Barta bounds for the 4dσ level of PN²¹⁺ at R = 0.3

An electron in ℝ³ has H = −½Δ − 15/r_A − 7/r_B in atomic units, with A and B fixed 0.3 apart. With ξ = (r_A+r_B)/0.3 and η = (r_B−r_A)/0.3, 4dσ is f(ξ)g(η), where f has one node and g has 2 nodes. We enclose its energy E without any integral.

Bounds are rounded outwards (lower ones down, upper ones up). Gaps come from the printed bounds.

For E = −(200/9)p², 2r_Ar_B(H−E) acts on fg as the sum of
X = −(ξ²−1)∂² − 2ξ∂ + p²(ξ²−1) − 6.6ξ and Y = −(1−η²)∂² + 2η∂ + p²(1−η²) − 2.4η.
X's second eigenvalue α and Y's third β grow with p and cancel at 4dσ, so α + β ≥ 0 at some p proves E ≥ −(200/9)p². Barta's inequality, applied between the nodes, keeps them within the ranges of Xf/f and Yg/g for trial functions with the right numbers of nodes. These ratios have poles unless Xf and Yg vanish at the nodes.

From below, take p = 0.8757, t = (ξ−1)/(ξ+1) in [0,1), and f = (ξ+1)^(2.7685) e^(−0.8757ξ)h(t). Then Xf/f has the term (1.7514×3.7685 − 6.6)ξ ≥ 0.0001509, and the rest is −7.6173 − 7.6646t − [t(1−t)²h″ + (1 + 0.0342t − 4.537t²)h′]/h. Put h = (t−0.50771)exp(∫v dt) with v = ℓ + (t−0.50771)(−0.2863), where ℓ ≈ 0.6182 has the least degree that makes Xf vanish at 0.50771. That makes the rest
−6.4112 − 0.7464t + 2.1232t² − 1.9795t³ + 0.6012t⁴ − 0.0820t⁵,
whose turning and end values are −6.4112 at t = 0, −6.4939 at 0.26, −6.4409 at 0.74 and −6.4947 at 1. Adding the ξ term's 0.0001509, α ≥ −6.495.
Put g = (η+0.4316)(η−0.6945)exp(∫v dη) with v = ℓ + (η+0.4316)(η−0.6945)(−0.0087 − 0.0001η), where ℓ ≈ 0.3944 + 0.0852η has the least degree that makes Yg vanish at −0.4316 and 0.6945. Then Yg/g = 0.7669 − 2.4η − 0.7669η² − (1−η²)(0.2451 + 0.0521η + 0.0005η² − 0.0016η³ + (6×10⁻⁵)η⁴ + (2×10⁻⁶)η⁵ + (1×10⁻⁸)η⁶) + 2η(0.3970 + 0.0875η − 0.0087η² − 0.0001η³) − (−5.9759 − 1.6571η − 0.3458η² + 0.0347η³ + 0.0004η⁴), the last bracket coming from differentiating the factor (η+0.4316)(η−0.6945). That is
6.4976 − 0.0010η − 0.0013η² + 0.0016η³ − 0.0002η⁴ − 0.0016η⁵ + (6×10⁻⁵)η⁶ + (2×10⁻⁶)η⁷ + (1×10⁻⁸)η⁸,
whose turning and end values are 6.4971 at η = −1, 6.4971 at −0.94, 6.4978 at −0.26 and 6.4952 at 1. So β ≥ 6.495, α + β ≥ 0, and E ≥ −(200/9)(0.8757)² ≥ −17.042. Here and below, coefficients are shown rounded, but each step and value uses the exact ones.

From above, take p = 0.8723, and f = (ξ+1)^(2.7831) e^(−0.8723ξ)h(t). Then Xf/f has the term (1.7446×3.7831 − 6.6)ξ ≤ −0.00000374, and the rest is −7.6385 − 7.7456t − [t(1−t)²h″ + (1 + 0.077t − 4.5662t²)h′]/h. Put h = (t−0.51053)exp(∫v dt) with v = ℓ + (t−0.51053)(−0.3918), where ℓ ≈ 0.6166 has the least degree that makes Xf vanish at 0.51053. That makes the rest
−6.4963 − 0.5052t + 2.1485t² − 2.7137t³ + 0.9469t⁴ − 0.1535t⁵,
whose turning and end values are −6.4963 at t = 0, −6.5327 at 0.17, −6.4963 at 0.52 and −6.7734 at 1. Adding the ξ term's −0.00000374, α ≤ −6.496.
Put g = (η+0.4314)(η−0.6945)exp(∫v dη) with v = ℓ + (η+0.4314)(η−0.6945)(−0.0086 − 0.0001η), where ℓ ≈ 0.3946 + 0.0846η has the least degree that makes Yg vanish at −0.4314 and 0.6945. Then Yg/g = 0.7609 − 2.4η − 0.7609η² − (1−η²)(0.2447 + 0.0519η + 0.0004η² − 0.0016η³ + (6×10⁻⁵)η⁴ + (2×10⁻⁶)η⁵ + (1×10⁻⁸)η⁶) + 2η(0.3972 + 0.0869η − 0.0086η² − 0.0001η³) − (−5.9778 − 1.6574η − 0.3434η² + 0.0343η³ + 0.0004η⁴)
= 6.4940 − (3×10⁻⁵)η + 0.0006η² + 0.0020η³ − 0.0002η⁴ − 0.0016η⁵ + (6×10⁻⁵)η⁶ + (2×10⁻⁶)η⁷ + (1×10⁻⁸)η⁸,
whose turning and end values are 6.4940 at η = −1, 6.4938 at −0.79, 6.4940 at −0.23, 6.4940 at 0.02, 6.4948 at 0.92 and 6.4948 at 1. So β ≤ 6.495, α + β ≤ −0.001, and E ≤ −(200/9)(0.8723)² ≤ −16.909.

At p = 0.8757, α's floor −6.495 becomes −7.33 with the node 0.50771 at 0.49771, −6.68 with the node 0.50771 at 0.51771 and −6.60 without the coefficient −0.2863. At p = 0.8757, β's floor 6.495 becomes 5.93 with the node −0.4316 at −0.4816, 5.78 with the node −0.4316 at −0.3816, 4.81 with the node 0.6945 at 0.6445, 5.29 with the node 0.6945 at 0.7445, 6.480 without the coefficient −0.0087 and 6.495 without the coefficient −0.0001. Without (ξ+1)^(2.7685), Xf/f would fall like −4.8486ξ and give no bound.

Tuning p, the nodes and the polynomials in the two exponents, of the listed degrees in t and η, gives these bounds on E. It starts from a fit to the finite-difference results below. The slack is how far the floors lie under α and β at the true p.
degrees | lower | upper | gap/(−E) | slack under α, β | time
1, 2 | −17.3 | −16.2 | 6.5% | 0.1, 0.02 | 70 ms
1, 3 | −17.24 | −16.28 | 5.7% | 0.1, 0.0001 | 80 ms
2, 4 | −17.04 | −16.91 | 0.77% | 0.03, 6×10⁻⁵ | 80 ms
2, 5 | −17.04 | −16.91 | 0.77% | 0.03, 4×10⁻⁶ | 90 ms
3, 6 | −16.978 | −16.958 | 0.12% | 0.002, <10⁻⁶ | 90 ms
4, 8 | −16.9743 | −16.9723 | 0.012% | 0.0006, <10⁻⁶ | 0.1 s
5, 10 | −16.97305 | −16.97279 | 0.0015% | 3×10⁻⁵, <10⁻⁶ | 0.1 s

Finite differences, uncertified, give E ≈ −16.9730 and α = −β ≈ −6.495, with f vanishing at t ≈ 0.509 and g vanishing at η ≈ −0.431 and 0.695.